Intermediate Hamiltonians for a charge with two screening lengths in two dimensions

In the continuum in two dimensions, H = −½∇² + V(r) in atomic units, with V(r) = −(12e^(−r) + 10e^(−4r))/r. Bound the lowest level E with |m| = 1 and with |m| = 2, by splitting off a solvable Coulomb Hamiltonian H₀ and projecting the rest on N functions. Errors, in brackets, are relative to the binding energy.

Bounds are rounded outwards (lower ones down, upper ones up), and the Sturmians' κ and Z in the safe direction. Errors come from the printed numbers.

Write H = H₀ + W with W > 0. By Cauchy–Schwarz, W ≥ Σ|i⟩(B⁻¹)ᵢⱼ⟨j| for any N functions, where Bᵢⱼ = ⟨i|1/W|j⟩. Bazley takes H₀'s lowest eigenstates, so the levels are bounded below by those of an N×N matrix, but capped at the first level of H₀ that is left out. Ritz's upper bound uses ⟨i|W|j⟩ in place of B⁻¹. Integrals and eigenvalues are enclosed in interval arithmetic, and errors are measured from the middle of a validated node count's interval. The tables give that matrix's lowest eigenvalue, the cap, and the resulting bounds.

For |m| = 1, −65.3674957 < E < −65.3674956, and the next level is between −9.4786 and −9.4785. The base potential −22/r leaves W = 2(11 − 6e^(−r) − 5e^(−4r))/r. H₀'s levels begin −968/9, −38.72 and −968/49, and its first two reduced radial functions are r^(3/2) e^(−44r/3) and (1 − 88r/15)r^(3/2) e^(−44r/5). In the first, ⟨1/W⟩ ≈ 0.02382468, whose inverse 41.9733 replaces ⟨W⟩ ≈ 42.3710. For N = 2, with normalized functions, B ≈ [[0.0238247, −0.00180899], [−0.00180899, 0.0339808]] and B⁻¹ ≈ [[42.1436, 2.24354], [2.24354, 29.5478]].
N | matrix's lowest | cap | lower | Ritz | lower, next level
1 | −65.582 | −38.72 | −65.59 (0.34%) | −65.18 (0.29%) | −38.8 (309%)
2 | −65.501 | −968/49 | −65.51 (0.22%) | −65.308 (0.091%) | −19.8 (109%)
3 | −65.482 | −968/81 | −65.49 (0.19%) | −65.325 (0.065%) | −11.96 (26%)
4 | −65.474 | −8 | −65.48 (0.17%) | −65.331 (0.056%) | −9.531 (0.55%)
6 | −65.468 | −968/225 | −65.47 (0.16%) | −65.335 (0.050%) | −9.530 (0.54%)

Bound Coulomb states are not complete, but the Sturmians Sₙ, which are r^(3/2) e^(−κr) times Laguerre polynomials orthonormal in the weight 1/r, are. With a base −Z/r, they make H₀ + ½κ² diagonal, with entries κ(n + 1.5) − Z for n = 0, 1, …. Projecting W on Sₙ/r then proves E ≥ −½κ² if that diagonal plus B⁻¹ is positive, and no omitted entry is negative. Any Z ≥ 22 keeps W positive, and Z is taken about as large as the omitted entries allow. The Ritz column uses its own κ, at which −½κ² is its result. For N = 1, κ = 11.464 and Z = 28.6 give the entries −11.404 and 0.06, and B⁻¹ ≈ 11.4050 lifts the first to 0.0010. For N = 2, κ = 11.435 and Z = 40 give the entries −22.8475, −11.4125 and 0.0225. Then B ≈ [[0.0433981558, 0.00417949636], [0.00417949636, 0.0404492303]], and the sum [[0.4265537, −2.404837], [−2.404837, 13.55833]] has determinant 0.00011.
N | κ | Z | lower | Sturmian Ritz | time
1 | 11.464 | 28.6 | −65.72 (0.54%) | −61.0 (6.7%) | 50 ms
2 | 11.435 | 40 | −65.380 (0.019%) | −65.04 (0.50%) | 0.1 s
3 | 11.434022 | 51 | −65.36843 (0.0014%) | −65.343 (0.037%) | 0.2 s
4 | 11.4339469 | 62 | −65.367571 (0.00012%) | −65.3655 (0.0031%) | 0.4 s
From below, two Sturmians beat the best result with six bound states.

For |m| = 2, −7.39088 < E < −7.39087, and the next level is between −0.3239 and −0.3238. With the base −22/r, H₀'s levels begin −38.72, −968/49 and −968/81, and its first two reduced radial functions are r^(5/2) e^(−44r/5) and (1 − 88r/35)r^(5/2) e^(−44r/7). In the first, ⟨1/W⟩ ≈ 0.03134888, whose inverse 31.8991 replaces ⟨W⟩ ≈ 32.7552. For N = 2, with normalized functions, B ≈ [[0.0313489, −0.00445065], [−0.00445065, 0.0474953]] and B⁻¹ ≈ [[32.3291, 3.02947], [3.02947, 21.3386]].
N | matrix's lowest | cap | lower | Ritz | lower, next level
1 | −6.821 | −968/49 | −19.8 (168%) | −5.96 (19%) | −19.8 (6010%)
2 | −7.4112 | −968/81 | −11.96 (62%) | −7.332 (0.80%) | −12.0 (3610%)
3 | −7.4132 | −8 | −8.00 (8.2%) | −7.348 (0.58%) | −8.00 (2370%)
4 | −7.4133 | −968/169 | −7.414 (0.31%) | −7.356 (0.47%) | −5.73 (1670%)
6 | −7.4129 | −968/289 | −7.413 (0.30%) | −7.363 (0.38%) | −3.35 (934%)
The cap sets the lower bound on E at N = 1, 2 and 3.

With Sturmians, the entries are κ(n + 2.5) − Z. For N = 1, κ = 6.29 and Z = 22 give the entries −6.275 and 0.015, and B⁻¹ ≈ 10.4192 lifts the first to 4.1. For N = 2, κ = 4.89 and Z = 22 give the entries −9.775, −4.885 and 0.005. Then B ≈ [[0.08317214, 0.01984200], [0.01984200, 0.08372932]], and the sum [[2.96872, −3.01998], [−3.01998, 7.77392]] has determinant 14.
N | κ | Z | lower | Sturmian Ritz | time
1 | 6.29 | 22 | −19.8 (168%) | none found | 40 ms
2 | 4.89 | 22 | −11.96 (62%) | −4.68 (37%) | 0.1 s
3 | 4 | 22 | −8.00 (8.2%) | −6.48 (12%) | 0.2 s
4 | 3.862 | 25 | −7.458 (0.91%) | −7.06 (4.5%) | 0.3 s
6 | 3.8465 | 32 | −7.3978 (0.094%) | −7.345 (0.62%) | 0.4 s
From below, six Sturmians beat the best result with six bound states.